Free energy of dense polymers with rings on the square lattice

Each edge of the infinite square lattice is empty (0) or carries a bond (1). A vertex has Boltzmann weight 1 with one bond or two bonds at a right angle; 2 with two bonds in line; and is otherwise forbidden. Bound κ = lim Z^(1/N), where Z sums these weights on a rectangle of N vertices, with the outgoing edges free. The free energy per vertex is −kT ln κ.

Bounds are rounded outwards (lower ones down, upper ones up). Gaps and percentages come from the printed numbers.

Let λₙ and μₙ be the growth factors of Z per row on an open strip and on a cylinder, with rows of n vertices. Building Z column by column instead uses a matrix S that is symmetric, because the weights are mirror symmetric. Rayleigh's principle for S, with half of a strip as trial vector, gives κ^(n−m) ≥ λₙ/λₘ for even m < n, and tr Sⁿ gives κⁿ ≤ μₙ for even n (Calkin–Wilf).

Each growth factor is the top eigenvalue of a transfer matrix T, in which a row stands for the n edges that lead to the next. Rows equivalent under spatial symmetry form one class. Entry (i, j) sums the weights of all rows of class j that can follow one of class i. Rows that are forbidden, or that nothing can follow, are left out.

With no vertices a row is one free edge, so λ₀ = 2.
Strip of 1, on 0, 1: T = [4 3; 3 2], so λ₁ = 3 + √10 ≈ 6.1623.
Strip of 2, on 00, 01, 11: T = [10 10 5; 5 7 4; 5 8 4] has the characteristic factor x³ − 21x² + 31x + 15, so λ₂ ≈ 19.359.
Cylinder of 2, joined both ways round, on 00, 01, 11: T = [6 4 3; 2 3 2; 3 4 4] has the characteristic factor x³ − 13x² + 29x − 13, so μ₂ ≈ 10.309.
Strip of 3, on 000, 001, 010, 011, 101, 111: T = [24 26 7 18 6 8; 13 12 9 16 2 6; 7 18 2 8 8 8; 9 16 4 12 6 8; 6 4 8 12 0 4; 8 12 8 16 4 8] maps (51, 32, 26, 29, 18, 29) to (3100, 1955, 1593, 1763, 1106, 1768), so 3100/51 ≤ λ₃ ≤ 1106/18. Numerically, λ₃ ≈ 60.949.
Cylinder of 3, on 000, 001, 011, 111: T = [14 15 12 4; 5 10 8 4; 4 8 8 4; 4 12 12 8] maps (57, 32, 28, 41) to (1778, 993, 872, 1276), so 993/32 ≤ μ₃ ≤ 1778/57. Numerically, μ₃ ≈ 31.122.
Strip of 4, on 0000, 0001, 0010, 0011, 0101, 0110, 0111, 1001, 1011, 1111: T = [58 62 38 46 16 17 28 17 22 13; 31 31 31 31 13 14 23 8 14 10; 19 31 23 26 16 8 22 11 17 12; 23 31 26 25 14 16 28 10 14 12; 8 13 16 14 13 6 16 4 10 8; 17 28 16 32 12 4 16 13 24 16; 14 23 22 28 16 8 24 10 20 16; 17 16 22 20 8 13 20 4 8 8; 11 14 17 14 10 12 20 4 8 8; 13 20 24 24 16 16 32 8 16 16] maps (48, 30, 25, 28, 14, 24, 24, 19, 16, 24) to (9173, 5747, 4858, 5338, 2704, 4615, 4582, 3706, 3069, 4664), so 5338/28 ≤ λ₄ ≤ 3706/19. Numerically, λ₄ ≈ 191.98.
Cylinder of 4, on 0000, 0001, 0011, 0101, 0111, 1111: T = [34 48 44 4 24 7; 12 28 24 6 19 6; 11 24 27 4 20 8; 2 12 8 7 12 4; 6 19 20 6 20 8; 7 24 32 8 32 16] maps (54, 29, 29, 12, 23, 34) to (5342, 2869, 2853, 1184, 2259, 3378), so 2259/23 ≤ μ₄ ≤ 3378/34. Numerically, μ₄ ≈ 98.707.

Each eigenvalue lies between a Rayleigh quotient and the largest ratio (Tv)ᵢ/vᵢ of a positive vector (Collatz–Wielandt), and what follows uses those enclosures unrounded, or the exact values. The table skips some odd n, takes the best m, and gives the least gap so far in ln κ over the estimated entropy, Δ ≈ 0.907 per vertex.
n | m | κ ≥ | κ ≤ | gap/Δ | time
1 | 0 | 3.0811 | – | – | <0.01 s
2 | 0 | 3.1111 | 3.2109 | 3.5% | <0.01 s
3 | 2 | 3.1484 | – | 2.2% | <0.01 s
4 | 2 | 3.1491 | 3.1521 | 0.10% | <0.01 s
5 | 4 | 3.1500 | – | 0.073% | <0.01 s
6 | 4 | 3.15010 | 3.15026 | 0.0056% | <0.01 s
8 | 6 | 3.1501571 | 3.1501654 | 0.00029% | <0.01 s
10 | 8 | 3.15015964 | 3.15016017 | 1.9×10⁻⁵% | 0.01 s
12 | 10 | 3.150159770 | 3.150159807 | 1.3×10⁻⁶% | 0.05 s
13 | 12 | 3.150159776 | – | 1.1×10⁻⁶% | 0.04 s

Parity matters here: μ₃^(1/3) = 3.1455 is below κ. In ln κ, the row n = 4 lies 0.037% of Δ below the best lower bound and 0.068% above the best upper one, whereas the naive λ₄^(1/4) = 3.722 lies 18% above the upper.

Altogether 3.150159776 ≤ κ ≤ 3.150159807, so 1.1474531740 ≤ ln κ ≤ 1.1474531840. Averaging each vertex weight independently, like Pauling, gives κ ≈ 4 × 12/16 = 3.0000, whose logarithm lies 5.4% of Δ below the lower bound.